Kerr modes with hopping on an infinite decorated chain of three sites per cell

The a are boson annihilation operators, with no limit on the numbers n = a†a. H is the sum of h over all shifts of the site numbers by multiples of 3. Enclose the ground-state energy per cell, e₀, for
  (a) h = 4a₁†a₁ − 8a₂†a₂ + 2a₃†a₃ + a₁†²a₁² + a₂†²a₂² + a₃†²a₃² − (2a₂†a₁ + 6a₃†a₁ + 2a₄†a₁ + 6a₂² + 6a₅†a₃ + 6a₃² + h.c.)
  (b) h = 2a₁†a₁ − 8a₂†a₂ + 2a₃†a₃ + 3a₁†²a₁² + 3a₂†²a₂² + 3a₃†²a₃² − (3a₂†a₁ + a₃†a₁ + a₄†a₁ + 12a₁² + 12a₂² + a₅†a₃ + 8a₃² + h.c.)
  (c) h = 6a₁†a₁ + 6a₂†a₂ + 6a₃†a₃ + 2a₁†²a₁² + a₂†²a₂² + a₃†²a₃² − (6a₂†a₁ + 4a₃†a₁ + 4a₄†a₁ + 2a₁² + 2a₂² + 3a₅†a₃ + 12a₃² + h.c.)
  (d) h = a₁†a₁ + 6a₂†a₂ + 6a₃†a₃ + 3a₁†²a₁² + 2a₂†²a₂² + 2a₃†²a₃² − (3a₂†a₁ + 3a₃†a₁ + a₄†a₁ + 8a₁² + 6a₂² + 6a₅†a₃ + 6a₃² + h.c.)

Bounds are rounded outwards (lower ones down, upper ones up). Percentages come from the rounded numbers as printed.

(a) With |A|² = A†A, put each term that changes the n's into a square:
  (1/3)|3a₁ − 2a₂|² = 3a₁†a₁ + (4/3)a₂†a₂ − (2a₂†a₁ + h.c.)
  (1/2)|4a₁ − 3a₃|² = 8a₁†a₁ + (9/2)a₃†a₃ − (6a₃†a₁ + h.c.)
  2|a₁ − a₄|² = 2a₁†a₁ + 2a₄†a₄ − (2a₄†a₁ + h.c.)
  6|a₃ − a₅|² = 6a₃†a₃ + 6a₅†a₅ − (6a₅†a₃ + h.c.)
  (1/2)|−12 + a₂²|² = 72 + (1/2)a₂†²a₂² − (6a₂² + h.c.)
  (3/5)|−10 + a₃²|² = 60 + (3/5)a₃†²a₃² − (6a₃² + h.c.)
Since a†²a² = n(n − 1), what is left, up to shifts, is −132 and a function of each whole number n:
  n₁(n₁ − 1) − 11n₁ ≥ −36, at n₁ = 6
  (1/2)n₂(n₂ − 1) − (46/3)n₂ ≥ −376/3, at n₂ = 16
  (2/5)n₃(n₃ − 1) − (17/2)n₃ ≥ −99/2, at n₃ = 11
The squares are nonnegative, so adding all this gives e₀ ≥ −2057/6 ≥ −342.8334.

For an upper bound, take coherent states with α = (2.4, 3.6, 3.2) in every cell, which replace each a and a† by its α. Then ⟨h⟩ = 4·5.76 − 8·12.96 + 2·10.24 + 33.1776 + 167.9616 + 104.8576 − 4·8.64 − 12·7.68 − 4·5.76 − 12·12.96 − 12·11.52 − 12·10.24 = −320.5632.

Hence −342.8334 ≤ e₀ ≤ −320.5632, a gap of 6.9% of the trial energy's depth below the vacuum (at 0).

(b) Take
  3|a₁ − a₂|² = 3a₁†a₁ + 3a₂†a₂ − (3a₂†a₁ + h.c.)
  (1/6)|2a₁ − 3a₃|² = (2/3)a₁†a₁ + (3/2)a₃†a₃ − (a₃†a₁ + h.c.)
  |a₁ − a₄|² = a₁†a₁ + a₄†a₄ − (a₄†a₁ + h.c.)
  (1/6)|3a₃ − 2a₅|² = (3/2)a₃†a₃ + (2/3)a₅†a₅ − (a₅†a₃ + h.c.)
  (2/3)|−9 + 2a₁²|² = 54 + (8/3)a₁†²a₁² − (12a₁² + h.c.)
  2|−6 + a₂²|² = 72 + 2a₂†²a₂² − (12a₂² + h.c.)
  (8/3)|−3 + a₃²|² = 24 + (8/3)a₃†²a₃² − (8a₃² + h.c.)
What is left, up to shifts, is −150 and
  (1/3)n₁(n₁ − 1) − (11/3)n₁ ≥ −12, at n₁ = 6
  n₂(n₂ − 1) − (35/3)n₂ ≥ −40, at n₂ = 6
  (1/3)n₃(n₃ − 1) − n₃ ≥ −4/3, at n₃ = 2
So e₀ ≥ −610/3 ≥ −203.3334.

For an upper bound, take coherent states with α = (2.2, 2.4, 1.6) in every cell. Then ⟨h⟩ = 2·4.84 − 8·5.76 + 2·2.56 + 3·23.4256 + 3·33.1776 + 3·6.5536 − 6·5.28 − 2·3.52 − 2·4.84 − 24·4.84 − 24·5.76 − 2·3.84 − 16·2.56 = −193.2496.

Hence −203.3334 ≤ e₀ ≤ −193.2496, a gap of 5.2% of the trial energy's depth below the vacuum (at 0).

(c) Take
  6|a₁ − a₂|² = 6a₁†a₁ + 6a₂†a₂ − (6a₂†a₁ + h.c.)
  (1/5)|5a₁ − 4a₃|² = 5a₁†a₁ + (16/5)a₃†a₃ − (4a₃†a₁ + h.c.)
  4|a₁ − a₄|² = 4a₁†a₁ + 4a₄†a₄ − (4a₄†a₁ + h.c.)
  (3/20)|4a₃ − 5a₅|² = (12/5)a₃†a₃ + (15/4)a₅†a₅ − (3a₅†a₃ + h.c.)
  (1/2)|−4 + a₁²|² = 8 + (1/2)a₁†²a₁² − (2a₁² + h.c.)
  (1/2)|−4 + a₂²|² = 8 + (1/2)a₂†²a₂² − (2a₂² + h.c.)
  |−12 + a₃²|² = 144 + a₃†²a₃² − (12a₃² + h.c.)
What is left, up to shifts, is −160 and
  (3/2)n₁(n₁ − 1) − 13n₁ ≥ −35, at n₁ = 5
  (1/2)n₂(n₂ − 1) − (15/4)n₂ ≥ −9, at n₂ = 4
  (2/5)n₃ ≥ 0, at n₃ = 0
So e₀ ≥ −204.

For an upper bound, take coherent states with α = (2, 2, 3.5) in every cell. Then ⟨h⟩ = 6·4 + 6·4 + 6·12.25 + 2·16 + 16 + 150.0625 − 12·4 − 8·7 − 8·4 − 4·4 − 4·4 − 6·7 − 24·12.25 = −184.4375.

Hence −204 ≤ e₀ ≤ −184.4375, a gap of 11% of the trial energy's depth below the vacuum (at 0).

(d) Take
  3|a₁ − a₂|² = 3a₁†a₁ + 3a₂†a₂ − (3a₂†a₁ + h.c.)
  3|a₁ − a₃|² = 3a₁†a₁ + 3a₃†a₃ − (3a₃†a₁ + h.c.)
  |a₁ − a₄|² = a₁†a₁ + a₄†a₄ − (a₄†a₁ + h.c.)
  6|a₃ − a₅|² = 6a₃†a₃ + 6a₅†a₅ − (6a₅†a₃ + h.c.)
  2|−4 + a₁²|² = 32 + 2a₁†²a₁² − (8a₁² + h.c.)
  (3/2)|−4 + a₂²|² = 24 + (3/2)a₂†²a₂² − (6a₂² + h.c.)
  (3/2)|−4 + a₃²|² = 24 + (3/2)a₃†²a₃² − (6a₃² + h.c.)
What is left, up to shifts, is −80 and
  n₁(n₁ − 1) − 7n₁ ≥ −16, at n₁ = 4
  (1/2)n₂(n₂ − 1) − 3n₂ ≥ −6, at n₂ = 3
  (1/2)n₃(n₃ − 1) − 3n₃ ≥ −6, at n₃ = 3
So e₀ ≥ −108.

For an upper bound, take coherent states with α = (2, 2, 2) in every cell. Then ⟨h⟩ = 4 + 6·4 + 6·4 + 3·16 + 2·16 + 2·16 − 6·4 − 6·4 − 2·4 − 16·4 − 12·4 − 12·4 − 12·4 = −100.

Hence −108 ≤ e₀ ≤ −100, a gap of 8.0% of the trial energy's depth below the vacuum (at 0).